Casimir inequalities for the spin-1 Heisenberg polyacene strip

Each cell n ∈ ℤ has spins aₙ, bₙ, cₙ and dₙ of length 1 (ħ = 1), and

H = Σₙ [aₙ·cₙ + bₙ·dₙ + cₙ·aₙ₊₁ + dₙ·bₙ₊₁ + aₙ·bₙ].

Bound the ground-state energy per cell, e, in exact rationals by adding angular momenta.

Bounds and percentage ranges are rounded outwards (lower ends down, upper ends up), but a fraction's decimal after ≈ is rounded to the nearest. The gap and percentages come from the printed bounds.

Averaged over n, let x = ⟨aₙ·cₙ + bₙ·dₙ + cₙ·aₙ₊₁ + dₙ·bₙ₊₁⟩/4 and y = ⟨aₙ·bₙ⟩, so that e = 4x + y. A block here is two groups of spins, with one coupling inside each and one between them. The pairs in a group of total length A add up to [A(A + 1) − Σs(s + 1)]/2, and groups of lengths A ≥ B have a scalar product in [−B(A + 1), AB]. A block's lowest level, averaged over its images under the lattice's symmetries, is a linear inequality on the means, and a linear program combines these.

Single bonds give x ≥ −2 and y ≥ −2, so e ≥ −8 − 2 = −10.

Blocks of three spins:
- c₁·(a₁ + a₂) ≥ −1×(2 + 1), so x ≥ −3/2 (the last optimum had −2).
- a₁·(b₁ + c₁) ≥ −1×(2 + 1), so x + y ≥ −3 (was −4).
Then e = 3x + (x + y) ≥ −9/2 − 3 = −15/2 = −7.5. An optimal point is x = −3/2, y = −3/2.

Blocks of four spins:
- a₂·(c₁ + b₂ + c₂) ≥ −1×(3 + 1), so 2x + y ≥ −4 (was −9/2).
Then e = 2x + (2x + y) ≥ −3 − 4 = −7. An optimal point is x = −3/2, y = −1. Such blocks of five or six gain nothing in x and y alone.

All two-group blocks of up to six among seven consecutive spins (ordered a₁, b₁, c₁, d₁, a₂, …), with 10 unknowns, stay at −7.

From above, take products of blocks in which two groups at full length are coupled to their least total spin. The projection theorem gives the moments, and a bond between blocks has their product. Periods of 1 and 2 cells were searched.
- Single spins, repeated every cell: point a₁, d₁ up and b₁, c₁ down. Then x = −1 and y = −1, so e ≤ −5.
- Pairs: nothing lower was found.
- Up to five spins, repeated every two cells: couple d₁ + a₂ + d₂ (spin 3) with b₂ to total spin 2, pointing down, so that, for example, ⟨d₁·b₂⟩ = −4/3, ⟨dᶻ₁⟩ = −8/9 and ⟨bᶻ₂⟩ = 2/3; likewise c₂ + b₃ + c₃ with a₃, pointing up. Then x = (−4×4/3 − 4×64/81)/8 = −86/81 and y = −4/3, so e ≤ −452/81 ≈ −5.5802.

Numerically, weighted clusters of 8 spins certify e ≥ −6.653 (0.2 s for the best cluster tried), and a matrix-product state of bond dimension 32 certifies e ≤ −6.368 (1 s). The gap between the rational bounds −7 and −452/81 is 1.42, about 22% of |e| ≈ 6.368. By the numerical bounds, the rational lower bound's own error is 24 to 45% of that gap.

The matrix-product state has x = −1.309 and y = −1.131 (uncertified). Its excess over −7, which includes its own error, is the sum of each inequality's slack times its multiplier:

inequality | slack | multiplier | product
x ≥ −3/2 | 0.191 | 2 | 0.382
2x + y ≥ −4 | 0.251 | 1 | 0.251

These products, from the rounded means, add up to 0.633.

With coupling J on the y bonds, e = 4x + Jy. The inequalities above give:

J | optimal x, y | e ≥
0 to 2 | −3/2, −1 | −6 − J
2 to 4 | −1, −2 | −4 − 2J